A strict-correlation bound on the ground state of three electrons hopping on 10 sites of a triangular lattice

A finite lattice model has three spin-½ electrons, at most two per site. Along two unit vectors at 60°, the sites are A (1,0), B (2,0), C (4,0), D (1,1), E (2,1), F (3,1), G (1,2), H (3,2), J (1,3), K (0,4):

  A B   C
   D E F
    G   H
     J
    K

The Coulomb pair energy 60/r is rounded to w = 60, 35, 30, 23, 20, 17, 17, 15 at squared distances r² = 1, 3, 4, 7, 9, 12, 13, 16. A pair on one site has w = 180. An attraction −w to each of D and F (−180 on the site itself) gives the rounded site energies v = A −83, B −95, C −83, D −210, E −120, F −210, G −95, H −83, J −60, K −43. With n_i counting the particles on site i, the Hamiltonian is Ĥ = T + Σ v_i n_i + W, where W is the total repulsion and T hops with amplitude −t = −15 along the bonds AB, AD, BD, BE, CF, DE, DG, EF, EG, FH, GJ, JK. E₀ is its lowest eigenvalue.

Bounds are rounded outwards (lower ones down, upper ones up). Gaps come from the printed numbers.

The pair energies are
    A   B   C   D   E   F   G   H   J   K
A 180  60  20  60  35  23  30  17  20  17
B     180  30  60  60  35  35  23  23  17
C         180  23  35  60  23  35  20  15
D             180  60  30  60  23  30  23
E                 180  60  60  35  35  23
F                     180  35  60  30  20
G                         180  30  60  35
H                             180  35  23
J                                 180  60
K                                     180

Upper bounds. Without hopping, a best configuration (list of occupied sites) is ADF, with repulsion 60 + 23 + 30 = 113 and site energy −503, so E₀ ≤ −390. A trial vector from diagonalizing 450 states of least |S_z| gives E₀ ≤ −460.55, with ⟨n⟩ = A 0.14, B 0.21, C 0.02, D 1.20, E 0.25, F 0.98, G 0.17, H 0.02, J 0.01, K 0.0009. Gaps are relative to the 70.55 that hopping gains.

Lower bounds. For any potential u, Ĥ = (T + Σ (v_i + u_i) n_i) + (W − Σ u_i n_i). The first part describes free fermions, and is at least the sum of its lowest filled levels, which are rounded down here. The second is classical, and is at least its minimum over the 210 configurations.
1. Take u = 0. The filled levels sum to −2·220.89 − 214.21 = −655.99. The classical minimum is 52, at ACK. So E₀ ≥ −603.99 (gap 203%).
2. Take u = −v, which leaves bare hopping. The filled levels sum to −2·46.26 − 23.14 = −115.66. The classical minimum is 113 − 503 = −390, at ADF (tied with 9 others). So E₀ ≥ −505.66 (gap 64%).
3. Take the mean field of the trial occupations, Σ_{j≠i} w_ij ⟨n_j⟩ + 90⟨n_i⟩, rounded and shifted: u = (69, 90, 45, 119, 117, 92, 84, 44, 28, 0). The filled levels sum to −2·125.33 − 103.17 = −353.83. The classical minimum is 150 − 328 = −178, at DEF. So E₀ ≥ −531.83 (gap 101%).
4. Maximize over u, which is Kohn–Sham theory with the strictly correlated functional, and round: u = (40, 52, 40, 133, 77, 126, 52, 40, 17, 0). The filled levels sum to −2·105.09 − 93.35 = −303.53. The classical minimum is 113 − 299 = −186, at ADF (tied with BDF, CDF, DEF, DFG, DFH, DFJ and DFK). So E₀ ≥ −489.53 (gap 41%).

Before u is rounded, mixtures of the free ground states and of the classical minima share one density, A 0.14, B 0.22, C 0.08, D 1.00, E 0.32, F 1.00, G 0.16, H 0.08, J 0.01, K 0.0007 (uncertified; rounding makes them total 3.01). The determinant of the filled levels is itself a trial state, with energy at most −437.7. The gap of 28.98 has two sources: the trial vector lies 11.00 above step 4's sum of levels and 17.98 above its classical minimum. Eight of the vector's likeliest configurations are
configuration | repulsion W | Σu | W − Σu above its minimum | probability
DDF | 180 + 30 + 30 = 240 | 392 | 34 | 0.253
DEF | 60 + 30 + 60 = 150 | 336 | 0 | 0.197
BDF | 60 + 35 + 30 = 125 | 311 | 0 | 0.174
DFG | 30 + 60 + 35 = 125 | 311 | 0 | 0.131
ADF | 60 + 23 + 30 = 113 | 299 | 0 | 0.108
DFF | 30 + 30 + 180 = 240 | 385 | 41 | 0.018
DFJ | 30 + 30 + 30 = 90 | 276 | 0 | 0.011
BFG | 35 + 35 + 35 = 105 | 230 | 61 | 0.010

Changing the hopping, with u optimized anew and each gap relative to that hopping's gain:
t | E₀ ≥, with u = 0 | E₀ ≥, best u | E₀ ≤ | gap
1 | −578.2 | −396.64 | −393.86 | 72%
3 | −579.0 | −409.91 | −401.97 | 66%
10 | −589.5 | −456.35 | −434.23 | 50%
15 | −604.0 | −489.53 | −460.55 | 41%
30 | −674.6 | −589.03 | −551.30 | 23%
100 | −1162.3 | −1094.93 | −1055.68 | 5.9%